Stark shift of singlet CI₂ at 60 kV/cm

Treat singlet CI₂ as a rigid rotor with principal axes a, b and c, ignoring nuclear spin. Its calculated dipole (B3LYP/def2-TZVPPD) is 1.19 D along the b axis. With no angular momentum about the field, a state is a function of the field's direction n = (x, y, z) in the frame (a, b, c). In GHz, with its rounded rotational constants, a coupling of 0.5034 per D·kV/cm and L = −i n×∇ on the unit sphere,

H = 32.33 L_x² + 0.6463 L_y² + 0.6336 L_z² − 35.9y.

Bound its lowest eigenvalue E, and how well 60 kV/cm orients the dipole. All claims are about this model, not about experiment.

Bounds, including derived ones and any figure marked "at least", are rounded outwards (lower ones down, upper ones up). Gaps and percentages come from the printed bounds.

The field term alone gives E ≥ −35.9. To use the kinetic energy, take Barta's bound E ≥ min Hψ/ψ with ψ = exp(k·n). The linear part of this local energy is (32.9636k_y − 35.9)y, when k_x = k_z = 0, and the rest is −32.33(n×k)_x² − 0.6463(n×k)_y² − 0.6336(n×k)_z². Cancelling the linear part, with k ≈ (0, 1.09, 0), proves E ≥ −38.4, worse than before. The better choice k = (0, 0.6, 0) has

Hψ/ψ ≈ −16.122y − 0.228x² − 11.639z².

Add 11.64(x² + y² + z² − 1), which is zero, and complete the squares:

11.41x² + 11.64(y − 0.6925)² + 0.0012z² − 17.222.

Done in exact fractions, this gives E ≥ −17.23.

From above, k = (0, 0.9, 0) has |⟨n⟩| = coth 2|k| − 1/(2|k|) = 0.50063, with |k| = 0.90000, and energy (0.50063/0.90000)(16.4818·0.9² − 35.9·0.9). Hence E ≤ −10.5.

For a convergent ladder, keep the spherical harmonics up to J, and within the rest replace the field term by its minimum, −35.9. That lowers H and leaves only shell J + 1 coupled; higher shells lie above 0.6336(J + 2)(J + 3) − 35.9. At J = 0 the coupled levels solve E = −35.9²/[3(−2.94 − E)], the rest of shell 1 lies at −34.62 and −2.92, and the bound is the least of all these.

J | lower | Ritz (upper) | gap/|E| | time
0 | −35 | 0 | 287% | 5 ms
1 | −34 | −9 | 205% | 5 ms
2 | −31 | −11 | 164% | 6 ms
3 | −26 | −12 | 115% | 6 ms
4 | −19.2 | −12.1 | 58% | 7 ms
5 | −12.238 | −12.178 | 0.49% | 8 ms
6 | −12.17962 | −12.17943 | 0.0016% | 10 ms
7 | −12.179538 | −12.179528 | 8.2×10⁻⁵% | 20 ms
8 | −12.179533 | −12.179532 | 8.2×10⁻⁶% | 20 ms

So the exponentials miss E by 41% from below and 14% from above, and the ladder passes them at J = 5 and J = 2. Second-order perturbation theory, −(35.9²/32.9636)/3 = −13.033, is too low by at least 0.85. Harmonic libration about the field, with quanta 6.745 and 48.18, gives half their sum less 35.9, or −8.44, too high by at least 3.7.

E is concave in the field, and its slope against the relative field is −35.9⟨cos⟩, for the angle between dipole and field. At 59.4 and 60.6 kV/cm it is at least −11.9706 and −12.38942, against at most −12.17953 midway. So (−11.9706 + 12.17953)/0.01 ≤ 35.9⟨cos⟩ ≤ (−12.17953 + 12.38942)/0.01, and for singlet CI₂ ⟨cos⟩ lies in [0.5819, 0.5847]. The next eigenvalue of this H, 1.2799 above E without a field, lies in [−7.212643, −7.212637] by the last row's matrices, which is 4.96688 to 4.96690 above it.

Gaps and ratios use the printed bounds unless stated. Intermediate decimals and uncertified values are each rounded from full precision. The comparisons with E use the table's best bounds, which are tighter than the worked exponentials'.